The equation of state of the extended Hubbard model on the zigzag ladder

Spin-½ electrons move on an infinite one-dimensional lattice. The bonds are of two types:
  α (first neighbours): j–(j+1), with t = 1, V = 1
  β (second neighbours): j–(j+2), with t = 0.5, V = 0.5
Each site has four bonds.

  H = Σ_bonds [−t T_ij + V n_i n_j] + Σ_sites U d_i,

with T_ij = Σ_σ (c†_iσ c_jσ + h.c.), n_i = n_i↑ + n_i↓ and d_i = n_i↑ n_i↓. Here U = 8. Let e(n) be the ground-state energy per site at n electrons per site. What do bounds on it prove about the chemical potential, the charge gap at n = 1 and phase separation?

Bounds are rounded outwards (lower ones down, upper ones up), the lines' intercepts down and trial values Φ up; a tiny safety margin can shift even round values. Percentages come from the printed numbers.

Lower bounds come from Anderson's argument. In a symmetry-averaged state equivalent terms have equal means, so one cell of H − μ Σ n_i has the same mean as any cluster operator h with the same total coefficient for each type of term. That mean is at least the lowest level of h over all particle numbers. The coefficients are optimized on the sites 0 1 2 3, and then on 0 1 2 3 4 5 6 7, there with T_ij and S_i·S_j allowed on further pairs (S_i the spin at i), in 11 s a point. Upper bounds are from matrix-product states of bond dimension up to 56. The gap between the two is given relative to the energy that the upper bound gains over uncorrelated sites, filled at random so as to minimize just the on-site terms.

At n = 1, with sites numbered from 1 as listed, the coefficients on four sites, at μ = 7.61, round to
  h = −0.5(T_12 + T_34)/2 − 0.5 T_23 − 0.5(T_13 + T_24)/2 + 0.42(d_1 + d_4)/2 + 7.58(d_2 + d_3)/2 + 0.49(n_1 n_2 + n_3 n_4)/2 + 0.51 n_2 n_3 + 0.5(n_1 n_3 + n_2 n_4)/2 − 1.12(n_1 + n_4)/2 − 6.49(n_2 + n_3)/2.
With 0, 1, 2, … electrons the lowest levels are about 0.00, −3.82, −6.43, −6.522, −6.539, −6.38, −6.15, −4.28, −1.22. The proved minimum gives e ≥ −6.5393 + 7.61 ≥ 1.070. A separate certificate, not shown, has less rounded coefficients, and its own minimum over all particle numbers gives 1.071.

The table's other lower bounds, including all those on 8 sites, come from separate certificates that are not shown. Unless stated otherwise, what follows uses the better lower bound in each row. Each certificate holds at every density, as a line of slope μ below e(n).
n | lower bound, 4 sites | lower bound, 8 sites | upper bound | uncorrelated sites | gap | the better bound's line
1/3 | −0.842 | −0.755 | −0.716 | 0.167 | 4.4% | −0.475 − 0.842n
1/2 | −1.001 | −0.757 | −0.693 | 0.375 | 6.0% | −1.351 + 1.187n
2/3 | −0.572 | −0.417 | −0.364 | 0.667 | 5.1% | −2.366 + 2.923n
3/4 | −0.288 | −0.143 | −0.084 | 0.844 | 6.4% | −2.994 + 3.801n
1 | 1.071 | 1.119 | 1.127 | 1.500 | 2.1% | −6.509 + 7.628n
4/3 | 4.421 | 4.519 | 4.552 | 5.333 | 4.2% | −10.853 + 11.529n
3/2 | 6.538 | 6.611 | 6.633 | 7.375 | 3.0% | −13.749 + 13.573n
5/3 | 8.921 | 8.964 | 8.977 | 9.500 | 2.5% | −14.99 + 14.372n
7/4 | 10.124 | 10.175 | 10.193 | 10.594 | 4.5% | −15.841 + 14.866n
Exactly, e(0) = 0 and e(2) = 14.

Since e is convex, its slopes on either side of n lie between those of any chords to a lower and a higher density. The best chords give:
  n = 1/3: μ ≥ (−0.755 − 0)/(1/3) ≥ −2.27 and μ ≤ (−0.693 + 0.755)/(1/6) ≤ 0.38
  n = 1/2: μ ≥ (−0.757 + 0.716)/(1/6) ≥ −0.25 and μ ≤ (−0.364 + 0.757)/(1/6) ≤ 2.36
  n = 2/3: μ ≥ (−0.417 + 0.693)/(1/6) ≥ 1.65 and μ ≤ (−0.084 + 0.417)/(1/12) ≤ 4.00
  n = 3/4: μ ≥ (−0.143 + 0.364)/(1/12) ≥ 2.65 and μ ≤ (1.127 + 0.143)/0.25 ≤ 5.08
  n = 1: μ ≥ (1.119 + 0.084)/0.25 ≥ 4.81 and μ ≤ (4.552 − 1.119)/(1/3) ≤ 10.30
  n = 4/3: μ ≥ (4.519 − 1.127)/(1/3) ≥ 10.17 and μ ≤ (6.633 − 4.519)/(1/6) ≤ 12.69
  n = 3/2: μ ≥ (6.611 − 4.552)/(1/6) ≥ 12.35 and μ ≤ (8.977 − 6.611)/(1/6) ≤ 14.20
  n = 5/3: μ ≥ (8.964 − 6.633)/(1/6) ≥ 13.98 and μ ≤ (10.193 − 8.964)/(1/12) ≤ 14.75
  n = 7/4: μ ≥ (10.175 − 8.977)/(1/12) ≥ 14.37 and μ ≤ (14 − 10.175)/0.25 ≤ 15.30
The charge gap at n = 1, the jump of the slope, is at most 10.30 − 4.81 = 5.49. Chords cannot show that it is positive.

If two densities coexist, e is linear between them. That rules out these pairs, and any that enclose them:
  0 and 1/2: mixed with weights 1/3 and 2/3, they have energy at least −0.505, but e(1/3) ≤ −0.716;
  1/3 and 2/3: mixed with weights 1/2 and 1/2, they have energy at least −0.586, but e(1/2) ≤ −0.693;
  1/2 and 3/4: mixed with weights 1/3 and 2/3, they have energy at least −0.348, but e(2/3) ≤ −0.364;
  2/3 and 1: mixed with weights 3/4 and 1/4, they have energy at least −0.033, but e(3/4) ≤ −0.084;
  3/4 and 4/3: mixed with weights 4/7 and 3/7, they have energy at least 1.855, but e(1) ≤ 1.127;
  1 and 3/2: mixed with weights 1/3 and 2/3, they have energy at least 4.780, but e(4/3) ≤ 4.552;
  4/3 and 5/3: mixed with weights 1/2 and 1/2, they have energy at least 6.741, but e(3/2) ≤ 6.633;
  3/2 and 7/4: mixed with weights 1/3 and 2/3, they have energy at least 8.987, but e(5/3) ≤ 8.977;
  5/3 and 2: mixed with weights 3/4 and 1/4, they have energy at least 10.223, but e(7/4) ≤ 10.193.

At a given μ the density minimizes e − μn. A line a + sn and a trial value Φ of e − μn then require a + (s − μ)n ≤ Φ.
  At μ = 2.5 the state with n = 2/3 reaches −2.030, so n ≥ (−2.030 + 1.351)/(1.187 − 2.5) ≥ 0.51 and n ≤ (−2.030 + 2.994)/(3.801 − 2.5) ≤ 0.75.
  At μ = 5.5 the state with n = 1 reaches −4.373, so n ≥ (−4.373 + 2.994)/(3.801 − 5.5) ≥ 0.81 and n ≤ (−4.373 + 6.509)/(7.628 − 5.5) ≤ 1.01.
  At μ = 8.5 the state with n = 1 reaches −7.373, so n ≥ (−7.373 + 6.509)/(7.628 − 8.5) ≥ 0.99 and n ≤ (−7.373 + 10.853)/(11.529 − 8.5) ≤ 1.15.
  At μ = 11.5 the state with n = 4/3 reaches −10.781, so n ≥ (−10.781 + 6.509)/(7.628 − 11.5) ≥ 1.10 and n ≤ (−10.781 + 13.749)/(13.573 − 11.5) ≤ 1.44.